Weighted clusters for the spin-1/2 Heisenberg model on the stacked dice lattice, J = (1, 1, 1)

Spins 1/2 sit on the infinite stacked dice lattice (identical layers directly above each other). Its 3D cell has three sites (A, B1, B2), and B1(1,0,0) is B1 shifted by (1,0,0) cells. Each cell's nine bonds form three symmetry classes:
class 1, J₁ = 1: A–B1, A–B1(1,0,0), A–B1(0,1,0), A–B2, A–B2(−1,0,0), A–B2(0,−1,0) (in a layer, making sheets)
class 2, J₂ = 1: B1–B1(0,0,1), B2–B2(0,0,1) (between layers, making chains)
class 3, J₃ = 1: A–A(0,0,1) (between layers, making chains)
H = Σ J Sᵢ·Sⱼ counts each bond once, with ħ = 1. Bound the ground-state energy per site, e.

Bounds are rounded outwards (lower ones down, upper ones up). Unless stated otherwise, gaps and percentages come from the printed numbers.

Let c₁, c₂, c₃ be the means of ⟨S·S⟩ over each class. Then e = 2c₁ + (2/3)c₂ + (1/3)c₃. Adding angular momenta shows 3c₁ + 2c₂ ≥ −7/4 on a five-arm star (B1, A, A(−1,0,0), A(0,−1,0), B1(0,0,1), B1(0,0,−1)) and 6c₁ + 2c₃ ≥ −5/2 on an eight-arm star. Multiplying by 1/3 and 1/6 and summing gives e ≥ −1.0000.

Any state bounds e from above. These repeat a unit along the given cell vectors, perhaps with commuting or disjoint gates on top, so that interval arithmetic can evaluate them on the infinite lattice.
optimized unit | repeated by | e ≤
six unentangled spins | (1,0,0) (0,1,0) (0,0,2) | −0.75 + 10⁻⁶
six spins with 18 commuting gates exp(−iθSᶻSᶻ), one a bond, in local axes | (1,0,0) (0,1,0) (0,0,2) | −0.8806
one 16-site and one 8-site cluster | (2,−2,0) (1,1,0) (0,0,2) | −0.8239
one 16-site and one 8-site cluster joined by five 4-site and two 2-site gates | (2,−2,0) (1,1,0) (0,0,2) | −0.8624

For Anderson's cluster bound, spread one cell's total couplings, 6 for c₁, 2 for c₂ and 1 for c₃, over the matching terms in a cluster, to make an operator W. Averaged over its symmetry copies, ⟨W⟩ = 3e in the ground state, so e ≥ λ/3 for its lowest eigenvalue λ. The weights can be tuned, and other terms added with weights that cancel over equivalent places, since neither changes that average. These are six of 49 clusters tried with tuned weights, each the best trade-off of bound and simplicity in its size range, except III, picked as a weaker contrast:
I, a class-2 bond with four of its eight neighbours: B1, B1(0,0,1), A, A(0,0,1), A(−1,0,0), A(0,−1,0)
II, B1 with its five neighbours and two further sites: B1, A, A(−1,0,0), A(0,−1,0), B1(0,0,1), B1(0,0,−1), A(0,0,1), A(0,0,−1)
III, a class-2 bond with its eight neighbours: B1, B1(0,0,1), B1(0,0,−1), B1(0,0,2), A, A(−1,0,0), A(0,−1,0), A(0,0,1), A(−1,0,1), A(0,−1,1)
IV, A with its eight neighbours and two further sites: A, B1, B2(−1,0,0), B2(0,−1,0), B2, B1(1,0,0), B1(0,1,0), A(0,0,1), A(0,0,−1), B1(0,0,1), B1(0,0,−1)
V, a class-1 bond with its eleven neighbours: A, B1, B2, A(0,0,1), A(0,0,−1), B1(0,0,1), B1(0,0,−1), B2(−1,0,0), B2(0,−1,0), A(−1,0,0), A(0,−1,0), B1(1,0,0), B1(0,1,0)
VI, a class-1 bond with its eleven neighbours and three further sites: A, B1, B2, B2(−1,0,0), B2(0,−1,0), A(−1,0,0), A(0,−1,0), B2(−1,−1,0), A(0,0,1), A(0,0,−1), B1(0,0,1), B1(0,0,−1), B1(1,0,0), B1(0,1,0), B2(0,0,1), B2(0,0,−1)

The table has certified lower bounds on e, with the number of free weights in brackets. The gap is from a row's best bound to the best trial state's energy, relative to that energy's magnitude, 0.8806.
cluster | sites | bonds by class | equal weights | tuned weights | added pair terms | added four-site terms | gap | seconds
I | 6 | 4+1+1 | −1.1976 | −1.1630 (2) | −1.1521 (5) | −1.1521 (10) | 31% | 0.1
II | 8 | 5+2+2 | −1.2178 | −1.0865 (2) | −1.0807 (5) | −1.0807 (14) | 23% | 0.3
III | 10 | 6+3+3 | −1.0980 | −1.0930 (1) | −1.0917 (2) | −1.0916 (6) | 24% | 0.3
IV | 11 | 8+2+2 | −1.0843 | −1.0175 (4) | −0.9808 (14) | −0.9801 (120) | 11% | 6
V | 13 | 12+2+2 | −1.0977 | −0.9877 (6) | −0.9678 (20) | not run | 9.9% | 2
VI | 16 | 16+4+2 | −1.0873 | −0.9833 (9) | −0.9601 (34) | not run | 9.0% | 54
On VI, tuned weights close 50% of the gap from −1.0873 and added pair terms 11%. The 8 sites of II beat the 10 of III by 0.0109.

Number the sites of V from 1 to 13. Each row's terms share its weight evenly.
for | terms | equal weight | mean in a ground state of that W | tuned weight
c₁ | 1–2 | 0.5 | −0.233 | 1.4
c₁ | 1–3 | 0.5 | −0.317 | 0.6
c₁ | 1–8, 1–9 | 1 | −0.236 | 1.2
c₁ | 1–12, 1–13 | 1 | −0.317 | 1.3
c₁ | 2–10, 2–11 | 1 | −0.224 | 1.4
c₁ | 4–6, 5–7 | 1 | −0.491 | 0.1
c₁ | 8–10, 9–11 | 1 | −0.626 | 0
c₂ | 2–6, 2–7 | 2 | −0.414 | 2
c₃ | 1–4, 1–5 | 1 | −0.296 | 1
Equal weights let c₁ be −0.626 on 8–10 but −0.224 on the equivalent 2–10. Tuning gives these two terms the weights 0 and 0.70, and both means become −0.315 in a mixture of the tuned W's lowest states. For total Sᶻ = 1/2, 3/2, 5/2, 7/2, 9/2, W's lowest levels are −2.9636, −2.9636, −2.8856, −2.7630, −2.5711, and no other sector goes below the least of them. With these rounded weights, interval Cholesky factorization proves W ≥ −2.9636, so e ≥ −0.9879. The table's −0.9877 comes from a separate certificate, with the weights tuned to seven decimals.

That optimum still tells apart operators that the lattice makes equivalent. Added terms equalize the sets (a), (b) and (c) in turn, each the best of up to four tried, using ten of the 14 further free weights.
set | added terms | mean just before its turn | weight
(a) | S·S on 2–12, 2–13 | 0.219 | −0.83
(a) | S·S on 3–8, 3–9 | 0.250 | 0.523
(a) | S·S on 8–9 | 0.250 | 0.176
(a) | S·S on 12–13 | 0.250 | 0.131
(b) | S·S on 1–6, 1–7 | 0.245 | 0.852
(b) | S·S on 2–4, 2–5 | 0.223 | −1.626
(b) | S·S on 3–4, 3–5 | 0.244 | −0.514
(b) | S·S on 4–8, 4–9, 5–8, 5–9 | 0.244 | −0.1
(b) | S·S on 4–12, 4–13, 5–12, 5–13 | 0.242 | 0.704
(b) | S·S on 6–10, 6–11, 7–10, 7–11 | 0.246 | 0.684
(c) | S·S on 2–8, 2–9 | 0.221 | −0.478
(c) | S·S on 3–12, 3–13 | 0.237 | 0.192
(c) | S·S on 8–13, 9–12 | 0.236 | 0.286
The nine earlier weights are now 1.387, 0.697, 1.336, 1.317, 1.288, −0.037, 0.012, 2, 1. With this rounding, W ≥ −2.9147, so e ≥ −0.9716, a gain of 0.0163. With unrounded weights, the three steps bring 47%, 49% and 4% of the gain. The table's −0.9678 comes from a separate certificate, with all 20 free weights tuned to seven decimals.

The best lower bound is the table's entry for VI with added pair terms, whose certificate isn't printed. So −0.9601 ≤ e ≤ −0.8806, which is 0.1306 to 0.2101 below the unentangled state's −0.75. Quantum Monte Carlo on 1080 sites at temperature 1/40 gives an uncertified −0.8959 ± 0.0001, 81% of the way from the lower bound to the upper.
uncertified mean | optimum of cluster VI | best trial state | difference × coefficient in e
c₁ | −0.3103 | −0.2882 | 0.0442
c₂ | −0.3701 | −0.3221 | 0.0320
c₃ | −0.2780 | −0.2687 | 0.0031
The last column adds up to 0.0793, which differs from cluster VI's gap of 0.0795 owing to rounding.

Retuning cluster V, without added terms, at other values of J₃ gives these bounds, beside its uncertified means:
J₃ | e ≥ | c₁ | c₂ | c₃
0.25 | −0.9235 | −0.33 | −0.38 | −0.22
0.5 | −0.9430 | −0.32 | −0.38 | −0.25
0.75 | −0.9645 | −0.32 | −0.39 | −0.27
1.25 | −1.0125 | −0.31 | −0.40 | −0.31
1.5 | −1.0387 | −0.30 | −0.40 | −0.32
2 | −1.0944 | −0.29 | −0.41 | −0.35
Used as a trial state at another J₃, the original ground state has energy e + ((1/3)c₃)(J₃ − 1), which can't be below that row's bound. Since e ≤ −0.8806, J₃ = 2 gives c₃ ≥ (−1.0944 + 0.8806)/(1/3) ≥ −0.642 and J₃ = 0.25 gives c₃ ≤ (−0.9235 + 0.8806)/(−0.25) ≤ 0.172.